Completing the square for a quadratic-plus-quartic potential in three dimensions

(a) A particle in three dimensions has H = −∇² + V with V = r⁴/4 − r²/2 (ħ²/2m = 1). E₀ is its lowest energy with angular momentum ℓ = 1. Bound E₀ from below by factorizing H, and from above by a trial state.
(b) As in (a), with V = r⁴/2 − r²/2.
(c) As in (a), with V = r⁴ − r²/2.

Bounds are rounded outwards (lower ones down, upper ones up). Gaps, and the percentages by which bounds miss, come from the rounded numbers as printed.

(a) Writing ψ = rYf(r), with Y a spherical harmonic, makes f a radial function in 5 dimensions, with ∇²f = f″ + 4f′/r and weight r⁴.

For real W(r), integrating ‖f′ + Wf‖² by parts gives H = A†A + U, with A = d/dr + W and U = V + div W − W², where div W = W′ + 4W/r (it is enough to treat f that vanish near r = 0). As A†A ≥ 0, E₀ ≥ inf U, and a number lies under U if the difference can be written with no negative term.

With W = ar, U = r⁴/4 − (a² + 1/2)r² + 5a, and inf U is largest near a = 0.923. For W = r,
  div W = 5 and W² = r²
  U = r⁴/4 − 3r²/2 + 5
  U − 11/4 = r⁴/4 − 3r²/2 + 9/4 = (1/4)(r² − 3)² ≥ 0
so E₀ ≥ 11/4 = 2.75.

Upper bound. The mean energy of any trial state is at least E₀. The state f = e^(−ar²/2) has ⟨rⁿ⁺²⟩/⟨rⁿ⟩ = (n + 5)/(2a), and kinetic energy 5a/2. So ⟨H⟩ = 5a/2 + 35/(16a²) − 5/(4a), which has a minimum near a = 1.07, and a = 1 gives E₀ ≤ 5/2 + 35/16 − 5/4 = 55/16 < 3.438.

A more flexible state does better. Take f = (1 + r²/2)φ with φ = e^(−3r²/4), so that f′/φ = −3r³/4 − r/2. Averaging over the normalized φ², ⟨rⁿ⁺²⟩/⟨rⁿ⟩ = (n + 5)/3, so ⟨r²⟩ = 5/3, ⟨r⁴⟩ = 35/9, ⟨r⁶⟩ = 35/3 and ⟨r⁸⟩ = 385/9. Then
  norm = ⟨r⁴/4 + r² + 1⟩ = 35/36 + 5/3 + 1 = 131/36
  kinetic = ⟨9r⁶/16 + 3r⁴/4 + r²/4⟩ = 105/16 + 35/12 + 5/12 = 475/48
  potential = ⟨r⁸/16 + r⁶/8 − r⁴/4 − r²/2⟩ = 385/144 + 35/24 − 35/36 − 5/6 = 335/144
and E₀ ≤ (475/48 + 335/144)/(131/36) = 440/131 < 3.359.

So 2.750 ≤ E₀ ≤ 3.359, a gap of 17% of the height above the bottom of the well (3.60). Numerically (uncertified) E₀ ≈ 3.3472. On the same scale the lower bound misses it by 17%, and the upper bounds 3.438 and 3.359 by 2.5% and 0.33%. In the numerical state, ⟨A†A⟩ makes up 9% of E₀ − 11/4 and ⟨U − 11/4⟩ the other 91%.

(b) With W = ar, U = r⁴/2 − (a² + 1/2)r² + 5a, and inf U is largest near a = 1.24. For W = 4r/3,
  div W = 20/3 and W² = 16r²/9
  U = r⁴/2 − 41r²/18 + 20/3
  U − 2639/648 = r⁴/2 − 41r²/18 + 1681/648 = (1/2)(r² − 41/18)² ≥ 0
so E₀ ≥ 2639/648 > 4.072.

Upper bound. The state f = e^(−ar²/2) has ⟨rⁿ⁺²⟩/⟨rⁿ⟩ = (n + 5)/(2a), and kinetic energy 5a/2. So ⟨H⟩ = 5a/2 + 35/(8a²) − 5/(4a), which has a minimum near a = 1.41, and a = 3/2 gives E₀ ≤ 15/4 + 35/18 − 5/6 = 175/36 < 4.862.

A more flexible state does better. Take f = (1 + 4r²/5)φ with φ = e^(−r²), so that f′/φ = −8r³/5 − 2r/5. Averaging over the normalized φ², ⟨rⁿ⁺²⟩/⟨rⁿ⟩ = (n + 5)/4, so ⟨r²⟩ = 5/4, ⟨r⁴⟩ = 35/16, ⟨r⁶⟩ = 315/64 and ⟨r⁸⟩ = 3465/256. Then
  norm = ⟨16r⁴/25 + 8r²/5 + 1⟩ = 7/5 + 2 + 1 = 22/5
  kinetic = ⟨64r⁶/25 + 32r⁴/25 + 4r²/25⟩ = 63/5 + 14/5 + 1/5 = 78/5
  potential = ⟨8r⁸/25 + 12r⁶/25 − 3r⁴/10 − r²/2⟩ = 693/160 + 189/80 − 21/32 − 5/8 = 433/80
and E₀ ≤ (78/5 + 433/80)/(22/5) = 1681/352 < 4.776.

So 4.072 ≤ E₀ ≤ 4.776, a gap of 14% of the height above the bottom of the well (4.89). Numerically (uncertified) E₀ ≈ 4.7670. On the same scale the lower bound misses it by 14%, and the upper bounds 4.862 and 4.776 by 1.9% and 0.18%. In the numerical state, ⟨A†A⟩ makes up 8% of E₀ − 2639/648 and ⟨U − 2639/648⟩ the other 92%.

(c) With W = ar, U = r⁴ − (a² + 1/2)r² + 5a, and inf U is largest near a = 1.61. For W = 3r/2,
  div W = 15/2 and W² = 9r²/4
  U = r⁴ − 11r²/4 + 15/2
  U − 28/5 = r⁴ − 11r²/4 + 19/10 = (r² − 11/8)² + 3/320 ≥ 0
so E₀ ≥ 28/5 = 5.6.

Upper bound. The state f = e^(−ar²/2) has ⟨rⁿ⁺²⟩/⟨rⁿ⟩ = (n + 5)/(2a), and kinetic energy 5a/2. So ⟨H⟩ = 5a/2 + 35/(4a²) − 5/(4a), which has a minimum near a = 1.83, and a = 7/4 gives E₀ ≤ 35/8 + 20/7 − 5/7 = 365/56 < 6.518.

A more flexible state does better. Take f = (1 + r²)φ with φ = e^(−5r²/4), so that f′/φ = −5r³/2 − r/2. Averaging over the normalized φ², ⟨rⁿ⁺²⟩/⟨rⁿ⟩ = (n + 5)/5, so ⟨r²⟩ = 1, ⟨r⁴⟩ = 7/5, ⟨r⁶⟩ = 63/25 and ⟨r⁸⟩ = 693/125. Then
  norm = ⟨r⁴ + 2r² + 1⟩ = 7/5 + 2 + 1 = 22/5
  kinetic = ⟨25r⁶/4 + 5r⁴/2 + r²/4⟩ = 63/4 + 7/2 + 1/4 = 39/2
  potential = ⟨r⁸ + 3r⁶/2 − r²/2⟩ = 693/125 + 189/50 − 1/2 = 1103/125
and E₀ ≤ (39/2 + 1103/125)/(22/5) = 7081/1100 < 6.438.

So 5.600 ≤ E₀ ≤ 6.438, a gap of 13% of the height above the bottom of the well (6.49). Numerically (uncertified) E₀ ≈ 6.4246. On the same scale the lower bound misses it by 13%, and the upper bounds 6.518 and 6.438 by 1.4% and 0.21%. In the numerical state, ⟨A†A⟩ makes up 21% of E₀ − 28/5 and ⟨U − 28/5⟩ the other 79%.